Particular solutions in a notched hexagon

The vertices are A(0, 0), B(3, 0), C(4, 1), D(2, 1), E(3, 3) and F(1, 2), anticlockwise. Enclose the lowest eigenvalues of the continuum −∇² with hard walls.

Bounds are rounded outwards (lower ones down, upper ones up), and the relative error ε is rounded up.

In polar coordinates about a corner, with θ = 0 on the next side and continuous across the polygon, write [ν] = J_ν(2.42r) sin νθ. If ν is a multiple of 180°/angle, this vanishes on both adjacent sides. The sum u of the terms below solves −∇²u = 2.42²u exactly, and is fitted to be small on the walls. Every fit starts from an accurate finite-element estimate of the level.

corner | angle | terms | r, θ at (1.2, 0.8) | value there
A | 63.43° | −0.8[2.838] | 1.442, 33.7° | −0.32841
B | 135° | −0.25[4/3] + 0.15[8/3] − 0.16[4] | 1.970, 111.0° | −0.08383
C | 45° | 0.31[4] | 2.807, 4.1° | 0.01826
D | 296.57° | 1.38[0.607] + 0.59[1.214] − 0.43[1.821] − 0.4[2.428] + 0.48[3.035] + 0.21[3.642] − 0.88[4.249] | 0.8246, 130.6° | 1.12147
E | 36.87° | −0.41[4.882] | 2.843, 24.1° | −0.12662
F | 143.13° | 0.69[1.258] + 0.57[2.515] − 0.45[3.773] | 1.217, 36.0° | 0.39781

side | u at its midpoint, corner by corner | proved bound on its size along the side
AB | 0.084 + 0.050 − 0.082 = 0.052 | 0.056
BC | 0.071 − 0.120 − 0.013 + 0.051 = −0.011 | 0.037
CD | 0.1844 − 0.0808 + 0.0813 − 0.1921 = −0.0072 | 0.020
DE | 0.2214 + 0.1253 − 0.0730 − 0.2748 = −0.0011 | 0.0094
EF | 0.133 + 0.107 − 0.059 − 0.191 = −0.010 | 0.033
FA | 0.008 + 0.084 − 0.075 = 0.017 | 0.041

On the disc of radius 0.7 about (1.2, 0.8), the angular mean of u is 0.9987 J₀(2.42r), whose square integrates to 0.9987²π×0.7²(J₀² + J₁²), with J₀ = 0.4015 and J₁ = 0.5774 at the rim. So ‖u‖ ≥ 0.871. Then ε = (wall maximum)√area/‖u‖ ≤ 0.056√5.5/0.871 ≤ 0.16, and Moler–Payne puts a level between 2.42²/(1 ± ε), in [5.04, 6.98]. It is λ₁, since finite elements prove λ₂ ≥ 10.7. Longer sums, with the wavenumber refitted, give:

terms | relative error ε | lower | upper | time
24 | 0.019 | 5.83 | 6.07 | 0.3 s
32 | 0.0076 | 5.901 | 5.992 | 0.3 s
40 | 0.00082 | 5.9416 | 5.9515 | 0.4 s
48 | 0.00015 | 5.9456 | 5.9475 | 0.5 s

With one corner left out and all 40 terms placed at the others, ε is useless without D (ν = 0.607), 0.044 without F (ν = 1.258), 0.0057 without B (ν = 4/3), 0.0011 without A (ν = 2.838), 0.00090 without E (ν = 4.882) and 0.00076 without C (ν = 4).

Higher levels are enclosed in the same way, and numbered by finite-element bounds on their neighbours.

level | the one before ≤ | the next ≥ | ε, 48 terms | enclosure
2 | 5.95 | 12.3 | 4.3×10⁻⁵ | 10.87048 to 10.87142
3 | 10.9 | 16.8 | 0.00021 | 12.5813 to 12.5867
4 | 12.6 | 17.7 | 0.00027 | 17.1672 to 17.1765